The order of the low levels of H₆⁴⁺ (triangular prism, R = 2 bohr)

Two electrons move in the continuum around fixed nuclei: a right triangular prism with every edge R has H(1), H(2) and H(3) at its base, and H(4), H(5) and H(6) above them in that order, where R = 2. In atomic units Ĥ = h₁ + h₂ + 1/r₁₂, with h = −∇²/2 − 1/r_H(1) − 1/r_H(2) − 1/r_H(3) − 1/r_H(4) − 1/r_H(5) − 1/r_H(6). Energies omit the nuclear repulsion, 9·1/2 + 6·1/2.8284 ≈ 6.621. The point group is D3h, with H(1) at (1.15, 0, −1.00) and the others placed by symmetry. Levels are numbered 1¹A₁′, 2¹A₁′, … in each sector. How much of their order can be proved?

Bounds are rounded outwards (lower ones down, upper ones up). Gaps come from the printed numbers.

The states of h below −0.91 are counted by the eigenvalues above 1 of its Birman–Schwinger kernel. Expanding that in 1224 Sturmians, with a bound on the rest, shows that eigenvalue number 27 is at most 0.949, so there are only 26: 6×a₁′ + 3×a₂″ + 5×e′ + 3×e″ + a₂′. Gaussian orbitals |i⟩ approximate those, and 2×a₁′ + e′ more allow for correlation. Bounds on their residuals prove h ≥ Σ eᵢ|i⟩⟨i| − 0.91(1 − P), where P projects on all 30. These are the main ones used below, with their radius about the centre of charge and their e:

orbital | √⟨r²⟩ | e
1a₁′ | 1.46 | −3.1969
1a₂″ | 1.80 | −2.6095
1e′ | 1.84 | −2.4723
1e″ | 2.15 | −1.9284
2a₁′ | 2.6 | −1.7233
3a₁′ | 2.5 | −1.6257
2e′ | 2.5 | −1.6092

Without repulsion a configuration has its bare energy, the sum of its e. A state with an electron outside P is only known to lie above −3.1969 − 0.91 = −4.1069, a ceiling on every bound from these orbitals. Bazley's projection restores part of the repulsion: by Cauchy–Schwarz, 1/r₁₂ is at least the operator that is (Q r₁₂ Q)⁻¹ on a set Q of configurations and 0 elsewhere, so that replacement lowers every level. Here Q holds all 900 products, and the true Ĥ in the same space gives upper bounds (37 s). Each gap is relative to the level's distance below the one-electron ion at −3.197.

level | leading configuration (uncertified) | its bare energy | lower | upper | gap
1¹A₁′ | (1a₁′)² 96% | −3.1969 − 3.1969 = −6.3938 | −5.813 | −5.790 | 0.89%
1³A₂″ | 1a₁′ 1a₂″ 99% | −3.1969 − 2.6095 = −5.8064 | −5.384 | −5.373 | 0.51%
1³E′ | 1a₁′ 1e′ 99% | −3.1969 − 2.4723 = −5.6692 | −5.240 | −5.228 | 0.59%
1¹A₂″ | 1a₁′ 1a₂″ 95% | −3.1969 − 2.6095 = −5.8064 | −5.196 | −5.144 | 2.7%
1¹E′ | 1a₁′ 1e′ 94% | −3.1969 − 2.4723 = −5.6692 | −5.095 | −5.054 | 2.2%
1¹E″ | 1a₁′ 1e″ 56% | −3.1969 − 1.9284 = −5.1253 | −4.760 | −4.749 | 0.71%
2¹A₁′ | (1a₂″)² 83% | −2.6095 − 2.6095 = −5.2190 | −4.746 | −4.721 | 1.6%
1³E″ | 1a₁′ 1e″ 91% | −3.1969 − 1.9284 = −5.1253 | −4.704 | −4.680 | 1.6%
2³E″ | 1a₂″ 1e′ 91% | −2.6095 − 2.4723 = −5.0818 | −4.646 | −4.628 | 1.3%
1³A₁′ | 1a₁′ 2a₁′ 95% | −3.1969 − 1.7233 = −4.9202 | −4.542 | −4.529 | 0.98%
1³A₂′ | (1e′)² 98% | −2.4723 − 2.4723 = −4.9446 | −4.531 | −4.516 | 1.1%
2¹E′ | (1e′)² 65% | −2.4723 − 2.4723 = −4.9446 | −4.525 | −4.511 | 1.1%
2¹E″ | 1a₂″ 1e′ 52% | −2.6095 − 2.4723 = −5.0818 | −4.492 | −4.425 | 5.5%
3¹A₁′ | 1a₁′ 2a₁′ 82% | −3.1969 − 1.7233 = −4.9202 | −4.482 | −4.441 | 3.3%
2³A₁′ | 1a₁′ 3a₁′ 95% | −3.1969 − 1.6257 = −4.8226 | −4.437 | −4.424 | 1.1%
4¹A₁′ | (1e′)² 39% | −2.4723 − 2.4723 = −4.9446 | −4.436 | −4.401 | 2.9%
2³E′ | 1a₁′ 2e′ 97% | −3.1969 − 1.6092 = −4.8061 | −4.417 | −4.403 | 1.2%
5¹A₁′ | (1e′)² 47% | −2.4723 − 2.4723 = −4.9446 | −4.360 | −4.321 | 3.5%
3¹E′ | 1a₁′ 2e′ 63% | −3.1969 − 1.6092 = −4.8061 | −4.347 | −4.310 | 3.3%

The same calculation puts every other level at −4.245 or above, so exactly 6·1 + 5·2 + 4·3 + 4·6 = 52 states lie lower, counting each level's spin and spatial degeneracy. The proved order is 1¹A₁′ < 1³A₂″ < 1³E′ < 1¹A₂″ < 1¹E′ < 1¹E″ < 2¹A₁′ < 1³E″ < 2³E″ < {1³A₁′, 1³A₂′, 2¹E′} < {2¹E″, 3¹A₁′, 2³A₁′, 4¹A₁′, 2³E′} < {5¹A₁′, 3¹E′}, with chains of overlapping enclosures in braces. Within braces, 1³A₁′ lies below 2¹E′; 2¹E″ and 2³A₁′ lie below 2³E′; 3¹A₁′ lies below 2³A₁′ and 4¹A₁′. Repulsion puts 1³A₁′ below 2¹E″, although 1a₁′ 2a₁′ starts 0.1616 above 1a₂″ 1e′.

Separate Temple–Lehmann bounds with correlated Gaussians narrow 1¹A₁′ to [−5.7949986, −5.7949571], 1³A₂″ to [−5.3756406, −5.3755798], 1³E′ to [−5.230872, −5.230488], 1³E″ to [−4.68609, −4.68542] and 2³E″ to [−4.63211, −4.63135].

Where one configuration makes up at least half of both a triplet and a singlet of the same symmetry, the best of these enclosures test Hund's rule. The means are those of the pure configuration in each spin:

configuration | levels | ⟨r₁₂⟩ | ⟨1/r₁₂⟩ | singlet − triplet | lower level
1a₁′ 1a₂″ | 1³A₂″, 1¹A₂″ | 2.52, 1.78 | 0.446, 0.724 | [0.1795798, 0.2316406] | triplet
1a₁′ 1e′ | 1³E′, 1¹E′ | 2.48, 1.89 | 0.455, 0.685 | [0.135488, 0.176872] | triplet
1a₁′ 1e″ | 1³E″, 1¹E″ | 2.46, 2.38 | 0.463, 0.558 | [−0.07458, −0.06291] | singlet
1a₂″ 1e′ | 2³E″, 2¹E″ | 2.44, 2.36 | 0.464, 0.566 | [0.13935, 0.20711] | triplet
1a₁′ 2a₁′ | 1³A₁′, 3¹A₁′ | 2.79, 2.67 | 0.415, 0.534 | [0.047, 0.101] | triplet
1a₁′ 2e′ | 2³E′, 3¹E′ | 2.72, 2.66 | 0.424, 0.475 | [0.056, 0.107] | triplet